Ising triangular-lattice fragment of four spins with a staggered mode

With Pauli matrices X, Y, Z, and no cut-off on the quanta, whose energy is the unit,
H = h + a†a + gV(a + a†), g = 0.3,
h = X₁ + X₂ + X₃ + X₄ + 0.5(Z₁Z₂ + Z₁Z₃ + Z₂Z₃ + Z₂Z₄ + Z₃Z₄),
V = Z₁ − Z₂ − Z₃ + Z₄.
Enclose the lowest energy E.

Bounds are rounded outwards (lower ones down, upper ones up). Gaps come from the printed numbers.

h has the lowest level −4.245. With |A|² = A†A, dropping |a + gV|² leaves h − 0.09V² ≥ −4.867, where
V² = 4 − 2(Z₁Z₂ + Z₁Z₃ − Z₁Z₄ − Z₂Z₃ + Z₂Z₄ + Z₃Z₄).
The bound ignores the commutators
C = [h, V] = −2i(Y₁ − Y₂ − Y₃ + Y₄),
D = [V, C] = −4(X₁ + X₂ + X₃ + X₄),
C†C = 16 − 8(Y₁Y₂ + Y₁Y₃ − Y₁Y₄ − Y₂Y₃ + Y₂Y₄ + Y₃Y₄).

Eigenstates have ⟨[H, Va]⟩ = ⟨(C − V)a − gV²⟩ = 0. Adding cg times this and its adjoint turns the square into |a + g(1 − c)V − gcC|², and leaves h − g²[(1 + c²)V² − c(1 − c)D + c²C†C]. Its lowest level, a lower bound on E for any c, is at least −4.740 at c = 0.15, −4.724 at 0.2, −4.720 at 0.25, −4.730 at 0.3 and −4.788 at 0.4 (near the best of eleven values tried, 10 ms in all). For c = 0.25 the operator is
h − 0.095625V² + 0.016875D − 0.005625C†C = −0.4725 + 0.9325(X₁ + X₂ + X₃ + X₄) + 0.045(Y₁Y₂ + Y₁Y₃ − Y₁Y₄ − Y₂Y₃ + Y₂Y₄ + Y₃Y₄) + 0.69125(Z₁Z₂ + Z₁Z₃ + Z₂Z₄ + Z₃Z₄) − 0.19125Z₁Z₄ + 0.30875Z₂Z₃.

The adiabatic bound works with the coordinate q = (a + a†)/2 instead. The zero-point energy of an oscillator of frequency κ gives a†a ≥ (1 − κ²)q² − (1 − κ)/2, and what is left can be minimized at each q. The lowest level of h + 0.6qV is concave in q, so it lies above its chords, and its slope is at most 2.4 in size. At q = 0, ±0.2, …, ±1.4 it is at least −4.246, −4.306, −4.473, −4.717, −5.015, −5.349, −5.709, −6.089. With κ = 0.3 the worst piece is −3.679 − 1.67q + 0.91q² − 0.35, at q ≈ 0.918, so E ≥ −4.796. A finer and wider grid gives −4.792 at κ = 0.3, and a coherent state at q = 0.8 gives E ≤ −4.374.

Ritz gives −4.461 with 1 quantum, −4.533 with 2, −4.5698 with 4 and −4.5726700 with 8. From below, E ≥ x if every 16×16 pivot Fₙ = h + n − x − (n + 1)g²VFₙ₊₁⁻¹V is positive, where a completed square shows Fₙ ≥ n/2 for large n. With that and Ritz at 19 quanta, E is in [−4.5726724, −4.5726723] (50 ms). Relative to the shift from h's level (≈ 0.328) the gaps are 90% (square), 45% (commutator) and 67% (adiabatic).

uncertified means | h | V² | D | C†C
lowest level at c = 0 | −4.12 | 8.24 | 13.79 | 6.41
at c = 0.25 | −4.08 | 8.73 | 13.38 | 6.05
Ritz state, with ⟨a†a⟩ ≈ 0.36 | −3.94 | 8.35 | 12.98 | 11.32

As g varies, with the lower bounds on the left:
g | square | commutator (c) | adiabatic (κ) | E | coherent state
0.075 | −4.278 | −4.268 (0.25) | −4.271 (0.95) | [−4.260, −4.259] | −4.245
0.15 | −4.380 | −4.338 (0.25) | −4.349 (0.8) | [−4.305, −4.304] | −4.245
0.225 | −4.567 | −4.476 (0.25) | −4.502 (0.55) | [−4.396, −4.395] | −4.245
0.3 | −4.867 | −4.720 (0.25) | −4.792 (0.3) | [−4.573, −4.572] | −4.374
0.45 | −5.990 | −5.818 (0.15) | −6.073 (0.1) | [−5.637, −5.636] | −5.595
0.6 | −8.041 | −7.930 (0.1) | −8.303 (0.05) | [−7.830, −7.829] | −7.813